The one-dimensional soft-Coulomb model of [H–He–H–H–H]²⁺

Four electrons on a continuous line repel by w(r) = 1/√(r² + 0.5625), in atomic units. Fixed nuclei of charges 1, 2, 1, 1 and 1 at x = −4.25, −2.75, −1.25, 0.25 and 4.25 attract each with v(x) = −1/√((x + 4.25)² + 0.5625) − 2/√((x + 2.75)² + 0.5625) − 1/√((x + 1.25)² + 0.5625) − 1/√((x − 0.25)² + 0.5625) − 1/√((x − 4.25)² + 0.5625). E is the lowest singlet. Nuclear repulsion is not included.

Bounds, including those on v, orbital energies and Onsager's cost, are rounded outwards (lower ones down, upper ones up). Gaps and the percentage recovered come from the printed numbers.

Cutting the line at ±11 with Neumann conditions can only lower E, and v ≥ −0.646 outside. With one, two, three or four electrons out there, their repulsion dropped and the rest bounded as below, the energy is at least −8.516 − 0.646 = −9.162, −6.587 − 2 × 0.646 = −7.879, −3.721 − 3 × 0.646 = −5.659 or −4 × 0.646 = −2.584. So a lower bound for |x| < 11 holds on the whole line, up to −9.162.

At the nuclei, v(−4.25) = −4/3 − 2/√2.8125 − 1/√9.5625 − 1/√20.8125 − 1/√72.8125 = −3.186, v(−2.75) = −1/√2.8125 − 8/3 − 1/√2.8125 − 1/√9.5625 − 1/√49.5625 = −4.325, v(−1.25) = −1/√9.5625 − 2/√2.8125 − 4/3 − 1/√2.8125 − 1/√30.8125 = −3.626, v(0.25) = −1/√20.8125 − 2/√9.5625 − 1/√2.8125 − 4/3 − 1/√16.5625 = −3.041 and v(4.25) = −1/√72.8125 − 2/√49.5625 − 1/√30.8125 − 1/√16.5625 − 4/3 = −2.160. Inside the cuts, orbitals 1 to 5 have energies of at least −3.721, −2.999, −2.460, −1.962, −1.722. Dropping w gives E ≥ −2 × 3.721 − 2 × 2.999 = −13.440.

Onsager: w is positive definite, so the four electrons with countercharges 0.7, 1.2, 0.8, 0.7 and 0.4 at −4.25, −2.75, −1.25, 0.25 and 4.25 have energy ≥ 0, self-terms included. In place of their repulsion, v becomes −0.3/√((x + 4.25)² + 0.5625) − 0.8/√((x + 2.75)² + 0.5625) − 0.2/√((x + 1.25)² + 0.5625) − 0.3/√((x − 0.25)² + 0.5625) − 0.6/√((x − 4.25)² + 0.5625), at a cost of ½(4 + 0.7² + 1.2² + 0.8² + 0.7² + 0.4²)w(0) + 2.36w(1.5) + 1.4w(3) + 0.28w(4) + 0.49w(4.5) + 0.32w(5.5) + 0.48w(7) + 0.28w(8.5) ≤ 7.009. The new levels inside the cuts give E ≥ −2 × 1.187 − 2 × 0.814 − 7.009 = −11.011, recovering 67% of w's effect (about 3.62).

A preliminary trial state gives E ≤ −9.81. Bazley's inequality w ≥ P[P(w + c)⁻¹P]⁻¹P − c holds for any projection P and shift c > 0. If P keeps the orbital products with energy under the cutoff −9.81 + 6c, all others stay at or above −9.81, and a finite matrix gives the bound. Projected singly, the pairs in the orbitals (1,1,2,2), even or odd under exchange, would trade means for harmonic means:
pair | number | ⟨w⟩ | 1/⟨1/(w + 0.02)⟩ − 0.02
(1,1) even | 1 | 0.919 | 0.799
(1,2) odd | 3 | 0.670 − 0.143 ≈ 0.527 | 0.460
(1,2) even | 1 | 0.670 + 0.143 ≈ 0.813 | 0.664
(2,2) even | 1 | 0.698 | 0.507
First order is about −13.440 + 0.919 + 3 × 0.527 + 0.813 + 0.698 ≈ −9.429. The cutoff −9.69 keeps 97 singlets and gives −9.859. The best trial state's main configurations in the first eight orbitals have these uncertified weights.
orbitals | energy | in that matrix's lowest state | in the best trial state
(1,1,2,2) | −2 × 3.721 − 2 × 2.999 = −13.440 | 0.5912 | 0.5826
(1,1,2,4) | −2 × 3.721 − 2.999 − 1.962 = −12.403 | 0.2119 | 0.2157
(1,2,2,3) | −3.721 − 2 × 2.999 − 2.460 = −12.179 | 0.0558 | 0.0577
(1,1,2,3) | −2 × 3.721 − 2.999 − 2.460 = −12.901 | 0.0574 | 0.0572
(1,1,2,5) | −2 × 3.721 − 2.999 − 1.722 = −12.163 | 0.0365 | 0.0329
(1,1,3,3) | −2 × 3.721 − 2 × 2.460 = −12.362 | 0.0173 | 0.0179
(1,2,3,3) | −3.721 − 2.999 − 2 × 2.460 = −11.640 | 0.0043 | 0.0049
all others | – | 0.0256 | 0.0311

Rayleigh–Ritz with walls at ±11 gives upper bounds, and gaps are relative to w's effect, 3.62.
c | cutoff | Neumann states | lower | upper | gap | time
0.02 | −9.69 | 97 | −9.859 | −9.819 | 1.1% | 90 ms
0.2 | −8.61 | 252 | −9.840 | −9.822 | 0.50% | 0.14 s
0.5 | −6.81 | 956 | −9.8298 | −9.8240 | 0.16% | 0.62 s
With fewer states, Neumann cuts at ±6 give −9.859 inside but only −10.109 outside, and walls there give −9.801. Neumann cuts at ±8 give −9.835 inside and −9.505 outside, and walls there give −9.823. Altogether −9.8298 ≤ E ≤ −9.8240.

Moving the five nuclei gives:
spacings | nuclear repulsion | that plus E
0.5, 0.5, 0.5, 3 | 9.8567 | [−2.968, −2.956]
1, 1, 1, 3.5 | 6.7396 | [−4.4502, −4.4422]
1.5, 1.5, 1.5, 4 | 4.99791 | [−4.8319, −4.8260]
2, 2, 2, 4.5 | 3.9448 | [−4.853, −4.838]
3, 3, 3, 5.5 | 2.7635 | [−4.700, −4.682]
So along this path the total has a local minimum between (1.5, 1.5, 1.5, 4) and (3, 3, 3, 5.5).